Glauber dynamics of the Ising model with mixed couplings in a field on the ruby lattice 3.4.6.4

Every site of the ruby lattice 3.4.6.4 (each site has 2 hexagon bonds and 2 triangle bonds) has a spin + or −. A configuration's weight has a factor 1/3 per hexagon bond with equal spins, 4/3 per triangle bond with equal spins and 3 per +. At rate 1 each site is redrawn given the rest. Bound the generator's least nonzero decay rate Δ, for all large periodic systems whose sides are multiples of 6 cells.

All bounds and ranges are rounded outwards (lower limits down, upper ones up). The percentage width comes from the printed bounds.

Dobrushin's bound. A one-site difference between two coupled copies heals at rate 1. It spreads to a neighbour no faster than its influence, the total variation by which it changes that neighbour's law. So Δ ≥ 1 − Σ influence. Throughout, outside neighbours are treated as independent, even if shared or adjacent, which only adds cases. A site's law, as one neighbour (the partner) changes, with one row for each value of its odds:
other neighbours | odds +:− without the partner | P(+) if the partner is +, − | influence (decimals rounded up)
hexagon bond:
hexagon +, triangle ++ | 16:9 | 16/43, 16/19 | 384/817
hexagon +, triangle +− | 1:1 | 1/4, 3/4 | 1/2
hexagon +, triangle −− | 9:16 | 3/19, 27/43 | 384/817
hexagon −, triangle ++ | 16:1 | 16/19, 48/49 | 128/931
hexagon −, triangle +− | 9:1 | 3/4, 27/28 | 3/14
hexagon −, triangle −− | 81:16 | 27/43, 243/259 | 0.3104
triangle bond:
hexagon ++, triangle + | 4:9 | 16/43, 1/4 | 21/172
hexagon ++, triangle − | 1:4 | 1/4, 3/19 | 7/76
hexagon +−, triangle + | 4:1 | 16/19, 3/4 | 7/76
hexagon +−, triangle − | 9:4 | 3/4, 27/43 | 21/172
hexagon −−, triangle + | 36:1 | 48/49, 27/28 | 3/196
hexagon −−, triangle − | 81:4 | 27/28, 243/259 | 27/1036
Here 1 − (2·1/2 + 2·21/172) is −21/86, so it fails.

Pairs. Minus the generator is a sum H of projectors hₓ = 1 − (conditional average over site x), which commute unless adjacent, so H² ≥ H + Σ{h,h′} over bonds. Also {h,h′} ≥ −c(h + h′), with c the two sites' maximal correlation given the rest. The largest distinct values:
bond | their odds without each other | joint weights | c²
hexagon | 1:1, 1:1 | [[1,3], [3,1]] | 8²/(4·4·4·4) = 1/4
triangle | 4:9, 4:9 | [[16,27], [27,81]] | 567²/(43·108·43·108) = 441/29584
So the largest c on each bond equals the largest influence, and this gains nothing on Dobrushin.

Clusters. A semidefinite program shares the products in H² among the bonds and the connected sets of k sites, so that each set's Σb{h,h′} + Σah is ≥ 0 for every boundary. Then Δ ≥ 1 − Σa, summed over the sets that contain a site.
k | shapes | boundary cases | Δ ≥ (each a constant) | Δ ≥ (each a depends on the neighbours) | unknowns in the latter | seconds
2 | 2 | 42 | fails (≈ −0.24) | fails (≈ −0.017) | 24 | 0.05
3 | 3 | 259 | fails (≈ −0.094) | 0.0264 | 100 | 0.5
4 | 7 | 1645 | fails (≈ −0.040) | 0.0525 | 273 | 20
Without the positive products of non-neighbours, k = 4 gives 0.0219.

Upper bound. Δ ≤ ⟨H²⟩/⟨H⟩ for any test function. Take Σεₓuₓ, with u = 1, −1 on +, − and ε changing sign across hexagon bonds only. With dₓ = hₓuₓ, the ratio is 1 + 2Σ_bonds Re(ε*ε′)⟨dd′⟩/Σ_sites |ε|²⟨d²⟩. Each average lies between its extremes over all boundary conditions of a surrounding patch:
patch | ⟨d²⟩ | ⟨dd′⟩ hexagon | ⟨dd′⟩ triangle | Δ ≤
8 sites (0.02 s) | 0.309 to 0.814 | 0.116 to 0.32 | −0.0873 to −0.0157 | 0.677
10 sites (0.02 s) | 0.338 to 0.78 | 0.123 to 0.316 | −0.0811 to −0.0192 | 0.636
14 sites (0.04 s) | 0.379 to 0.712 | 0.134 to 0.313 | −0.0752 to −0.023 | 0.559
20 sites (0.6 s) | 0.437 to 0.676 | 0.169 to 0.243 | −0.0698 to −0.0261 | 0.423
Per cell, the last is 1 + (−12·0.169 − 12·0.0261)/(6·0.676). So 0.0525 ≤ Δ ≤ 0.423, a width of 88% of the upper bound.